Handy–Bessis bounds for a superconducting island with Josephson energy −10 cos φ + 1.2 cos 2φ − 5 cos 4φ

A superconducting island has H = 4n² + V in units of its charging energy e²/2C, with V = −10 cos φ + 1.2 cos 2φ − 5 cos 4φ. The phase φ has period 2π, and n = −i d/dφ counts Cooper pairs, with no cut-off. Bound the lowest level, E₀.

Bounds, including derived ones, are rounded outwards (lower ones down, upper ones up). Widths come from the printed numbers.

The lowest state has no node, so cₜ = ∫ψ cos tφ dφ are the moments of a positive measure. For a test function h, (H − E)h = R with
  R = −4h″ + (−10 cos φ + 1.2 cos 2φ − 5 cos 4φ − E)h.
At E = E₀, ∫Rψ dφ = 0. Taking h = cos tφ gives
  −2.5cₜ₊₄ + 0.6cₜ₊₂ − 5cₜ₊₁ + [4t² − E]cₜ − 5cₜ₋₁ + 0.6cₜ₋₂ − 2.5cₜ₋₄ = 0
With c₀ = 1, in terms of E, c₁, c₂ and c₃,
  c₄ = −0.2E − 2c₁ + 0.24c₂
  c₅ = −2 + 1.84c₁ − 0.4Ec₁ − 2c₂ − 0.76c₃
  c₆ = (150 − 30E − 1550c₁ + 3411c₂ − 250Ec₂ − 1250c₃)/625
  c₇ = (−300 + 250E + 2301c₁ − 60Ec₁ − 1850c₂ + 8886c₃ − 250Ec₃)/625
  c₈ = (47775 − 80180E + 1250E² − 866800c₁ + 25000Ec₁ + 182716c₂ − 3000Ec₂ − 15000c₃)/15625

Their Toeplitz matrix must be positive. Where that fails, some h has R > 0, which the integral above forbids at E₀. At E = −7.5,
  h = 10 + 4 cos φ + 2 cos 2φ + cos 4φ
  h″ = −4 cos φ − 8 cos 2φ − 16 cos 4φ
  R = 53.7 − 61.6 cos φ + 34.6 cos 2φ − 22.6 cos 3φ + 22.7 cos 4φ − 15 cos 5φ − 4.4 cos 6φ − 2.5 cos 8φ
R is positive, with minimum 4.9 at φ = 0. As h > 0 too, the local energy E + R/h exceeds E, and E₀ > −7.5 (Barta).
At E = −5.7,
  h = 1019 + 1130 cos φ + 254 cos 2φ + 91 cos 3φ + 80 cos 4φ + 30 cos 5φ + 5 cos 6φ + cos 7φ + cos 8φ
  h″ = −1130 cos φ − 1016 cos 2φ − 819 cos 3φ − 1280 cos 4φ − 750 cos 5φ − 180 cos 6φ − 49 cos 7φ − 64 cos 8φ
  R = 110.7 − 68.9 cos φ + 30.1 cos 2φ − 6.8 cos 3φ + 28.9 cos 4φ − 23.8 cos 5φ + 7.1 cos 6φ − 37.8 cos 7φ + 59.7 cos 8φ − 79.4 cos 9φ − 11.9 cos 10φ − 2.5 cos 11φ − 2.5 cos 12φ
R is positive, with minimum 2.9 at φ = 0. Also h > 0, so E₀ > −5.7.
At E = −2,
  h = −20 − 30 cos φ − 10 cos 2φ − 3 cos 3φ − cos 4φ
  h″ = 30 cos φ + 40 cos 2φ + 27 cos 3φ + 16 cos 4φ
  R = 106.5 + 57.7 cos φ − 14.6 cos 2φ − 2 cos 3φ + 43 cos 4φ + 78.2 cos 5φ + 24.4 cos 6φ + 7.5 cos 7φ + 2.5 cos 8φ
R is positive, with minimum 15 at φ ≈ ±0.612. Here h changes sign at φ ≈ ±2.34. Kept only where h < 0, so that hR < 0, the test function is a trial state of energy below E, so E₀ < −2.
At E = −5.6,
  h = −972 − 1112 cos φ − 250 cos 2φ − 90 cos 3φ − 76 cos 4φ − 30 cos 5φ − 5 cos 6φ − cos 7φ − cos 8φ
  h″ = 1112 cos φ + 1000 cos 2φ + 810 cos 3φ + 1216 cos 4φ + 750 cos 5φ + 180 cos 6φ + 49 cos 7φ + 64 cos 8φ
  R = 156.8 − 126.4 cos φ + 35.5 cos 2φ − 16.7 cos 3φ + 19.9 cos 4φ − 37.6 cos 5φ − 14.2 cos 6φ + 35.4 cos 7φ − 69.6 cos 8φ + 79.4 cos 9φ + 11.9 cos 10φ + 2.5 cos 11φ + 2.5 cos 12φ
R is positive, with minimum 7.1 at φ ≈ ±0.282. Here h < 0, so the local energy E + R/h is below E, and E₀ < −5.6.
The table has the best bounds found as more moments are used, each with an exactly checked h. Diagonalization guides the search for E. The interval's width is relative to the first excitation energy, E₁ − E₀ ≈ 7.41.

moments up to | largest parity block | E₀ | width | seconds
harmonic 4 | 3 | [−13.9, 12.7] | 3.6 | 0.03
harmonic 6 | 4 | [−10.5, −0.3] | 1.4 | 0.03
harmonic 8 | 5 | [−7.0, −3.3] | 0.50 | 0.03
harmonic 10 | 6 | [−5.88, −5.42] | 0.062 | 0.04
harmonic 12 | 7 | [−5.693, −5.617] | 0.010 | 0.05
harmonic 14 | 8 | [−5.6574, −5.6525] | 6.6×10⁻⁴ | 0.08
harmonic 16 | 9 | [−5.65520, −5.65464] | 7.6×10⁻⁵ | 0.1
harmonic 20 | 11 | [−5.6549186, −5.6549165] | 2.8×10⁻⁷ | 0.2
harmonic 24 | 13 | [−5.65491754, −5.65491753] | 1.3×10⁻⁹ | 0.2

Perturbation theory about the free island multiplies its lowest state by 1 + h₁ + h₂ + …, with
  h₁ = (800 cos φ − 24 cos 2φ + 25 cos 4φ)/320
  h₂ = (−3456000 cos φ + 5652000 cos 2φ + 976000 cos 3φ + 5184 cos 4φ + 489600 cos 5φ − 12000 cos 6φ + 5625 cos 8φ)/7372800
Its partial sums, of the terms as rounded, compare with the best bounds on E₀ as follows.

order | energy term | sum | (sum − nearer bound)/(E₁ − E₀)
0 and 1 | 0 | 0 | 0.76
2 | −40769/3200 ≈ −12.74 | −12.74 | −0.96
3 | 7173/2560 ≈ 2.80 | −9.94 | −0.58
4 | ≈ 34.21 | 24.27 | 4.0
5 | ≈ −23.61 | 0.66 | 0.85
6 | ≈ −191.86 | −191.20 | −25

Let E* be the lowest level for V = −10 cos φ + 1.2 cos 2φ − 2.5 cos 4φ. With test functions h,
  R = −4h″ + (−10 cos φ + 1.2 cos 2φ − 2.5 cos 4φ − E)h
  −1.25cₜ₊₄ + 0.6cₜ₊₂ − 5cₜ₊₁ + [4t² − E]cₜ − 5cₜ₋₁ + 0.6cₜ₋₂ − 1.25cₜ₋₄ = 0
  c₄ = −0.4E − 4c₁ + 0.48c₂
  c₅ = −4 + 3.68c₁ − 0.8Ec₁ − 4c₂ − 0.52c₃
  c₆ = (300 − 120E − 3700c₁ + 7519c₂ − 500Ec₂ − 2500c₃)/625
At E = −5.55,
  h = 413 + 453 cos φ + 92 cos 2φ + 20 cos 3φ + 16 cos 4φ + 6 cos 5φ + cos 6φ
  h″ = −453 cos φ − 368 cos 2φ − 180 cos 3φ − 256 cos 4φ − 150 cos 5φ − 36 cos 6φ
  R = 62.35 − 12.55 cos φ + 6.55 cos 2φ + 0.15 cos 3φ + 6.1 cos 4φ − 5.95 cos 5φ + 14.15 cos 6φ − 26.4 cos 7φ − 19.4 cos 8φ − 7.5 cos 9φ − 1.25 cos 10φ
R is positive, with minimum 8.1 at φ ≈ ±0.790. Also h > 0, so E* > −5.55.
At E = −5.38,
  h = −390 − 440 cos φ − 90 cos 2φ − 20 cos 3φ − 15 cos 4φ − 6 cos 5φ − cos 6φ
  h″ = 440 cos φ + 360 cos 2φ + 180 cos 3φ + 240 cos 4φ + 150 cos 5φ + 36 cos 6φ
  R = 66.55 − 20.7 cos φ + 12.55 cos 2φ − 20.2 cos 3φ + 9.7 cos 4φ − 14.28 cos 5φ − 15.88 cos 6φ + 26.4 cos 7φ + 18.15 cos 8φ + 7.5 cos 9φ + 1.25 cos 10φ
R is positive, with minimum 13 at φ ≈ ±0.352. Here h < 0, so the local energy E + R/h is below E, and E* < −5.38.
Moments up to harmonic 24 put E* in [−5.46683794, −5.46683793], and E* − E₀ in [0.18807959, 0.18807961].